Rabi-coupled bosons on the edge-centred diamond lattice at filling 1

Each site of the infinite edge-centred diamond lattice (a B site divides each bond of a diamond lattice of A sites) holds any number of bosons a and b, with n = n_a + n_b. An A site (1/3 of all) has 4 neighbours, and a B site has 2 neighbours.
H = −Σ_⟨ij⟩ K_ij + Σ u_i, with K_ij = a_i†a_j + b_i†b_j + h.c. and u = (3/2)n_a(n_a − 1) + (3/2)n_b(n_b − 1) + 9n_a n_b − (2/3)(a†b + b†a).
Bound e, the lowest energy per site at mean density ⟨n⟩ = 1.

Bounds and percentage ranges are rounded outwards (lower ends down, upper ends up). Gaps and other percentages come from the printed numbers.

Anderson's bound writes H as a sum of overlapping cluster Hamiltonians h, each at least its lowest level. A chemical potential handles the density: replacing u by v = u − 0.1n shifts e by −0.1. Each h conserves N = Σ n, so small N can be diagonalized (levels at or near the minimum are rounded down, to certified floors). For the tail of large N, h is bounded by a sum of one-site floors, since ±K_ij ≤ n_i + n_j, and minimizing over the composition, with a†b + b†a ≤ n, gives u ≥ (3/2)n² − (13/6)n.
A bond, from A to B, has h = −K₁₂ + ¼v₁ + ½v₂. For N = 0…5 the lowest levels are 0, −1.292, −1.8826, −1.849, −1.385, −0.468. For whole n the floor is 0.375n² − (47/30)n ≥ n − 4.325 on A and 0.75n² − (32/15)n ≥ n − 49/15 on B, so h ≥ N − 911/120, which is at least −1.5917 from N = 6 on. So e ≥ 0.1 + 4/3 × (−1.8826) ≥ −2.411.

For the star of bonds around an A site, let h be u + 0.56n at the centre, plus the mean of 2u + 1.12n − 4K over its 4 neighbours. For N = 0…8 the lowest levels are 0, −2.08, −3.342, −4.149, −4.557, −4.5584, −4.172, −3.484, −2.499, and none is below −1.203 from there to N = 11. For whole n the floor is 1.5n² − (841/150)n ≥ 1.8n − 661/75 on the centre and 0.75n² − (541/300)n ≥ 1.8n − 631/150 on each of 4 tips, so h ≥ 1.8N − 25.64, which is at least −4.04 from N = 12 on. The stars add up to H with u replaced by u + 0.56n, so e ≥ −0.56 + 1/3 × (−4.5584) ≥ −2.080.

Trial states bound e from above. The best Gutzwiller product of one-site states that was found has probabilities P(0), P(1), … ≈ 0.187, 0.505, 0.258, 0.046, 0.004, <0.001, … with |⟨a⟩| = 0.28 and |⟨b⟩| = 0.99 on A, and 0.263, 0.575, 0.150, 0.012, <0.001, … with |⟨a⟩| = 0.27 and |⟨b⟩| = 0.82 on B. From its unrounded amplitudes, on-site energy 0.5272 and hopping −2.3751 give e ≤ −1.847. Products of clusters of 2 and 1 sites, holding 1/4 of the bonds, give −1.865.

In the table, a cluster's bonds first have equal weights within a class, each with its share of its ends. Then each u, n and bond gets its own weight. The chemical potential is optimized for every entry. Sectors up to the listed N (lower for a row's smaller clusters) are certified one by one, on symmetric states, which hold the lowest level by Perron–Frobenius. Gaps from the reweighted bounds to −1.865 are relative to T = 2.37, the size of the hopping energy in the cluster product.
clusters | sites | N ≤ | states in the largest sector | e ≥ (equal) | e ≥ (reweighted) | gap | seconds
bonds | 2 | 18 | 1330 | −2.408 | −2.408 | 23% | 0.3
pairs of adjacent bonds | 3, 3 | 10 | 1547 | −2.216 | −2.180 | 13% | 0.6
stars | 5, 3 | 15 | 70556 | −2.122 | −2.080 | 9.1% | 11

Once averaged over the lattice's symmetries, a state has the same ⟨n⟩, ⟨u⟩ and ⟨K⟩ throughout each class, and reweighting exploits that. The optimum of the equally weighted stars has these uncertified averages:
part | averages | its best share of the class's u or K
α: 1 A site of degree 4 | ⟨n⟩ = 1.18, ⟨u⟩ = 0.89 | 0.99
β: 4 B sites of degree 1 | ⟨n⟩ = 0.95, ⟨u⟩ = 0.09 | 0.99
4 bonds α–β | ⟨K⟩ = 1.84 | 0.99
γ: 1 B site of degree 2 | ⟨n⟩ = 0.88, ⟨u⟩ = 0.02 | 0.01
δ: 2 A sites of degree 1 | ⟨n⟩ = 1.06, ⟨u⟩ = 0.28 | 0.01
2 bonds γ–δ | ⟨K⟩ = 1.71 | 0.01
After reweighting, and leaving out any cluster whose bonds get almost no weight, ⟨u⟩ = 0.80 on A sites, ⟨u⟩ = 0.06 on B sites and ⟨K⟩ = 1.79 on bonds. Leaving the weights of n, of u or of the bonds unoptimized gives −2.098, −2.112 or −2.105. With all weights free, also making equivalent sites agree on every P(n) up to n = 4 adds nothing visible. Thus −2.080 ≤ e ≤ −1.865, and the Gutzwiller bound is too high by 0.75% to 9.9% of T.

With the hopping scaled by s, using reweighted pairs of adjacent bonds:
s | e ≥ | Gutzwiller e ≤
1/4 | −0.777 | −0.666
1/2 | −1.113 | −0.851
3/4 | −1.604 | −1.287
5/4 | −2.802 | −2.461
3/2 | −3.449 | −3.102
2 | −4.785 | −4.427
As e is concave in s, the true hopping energy at s = 1 is at least (−4.785 + 1.865)/1 = −2.92 and at most (−1.865 + 1.113)/0.5 = −1.504.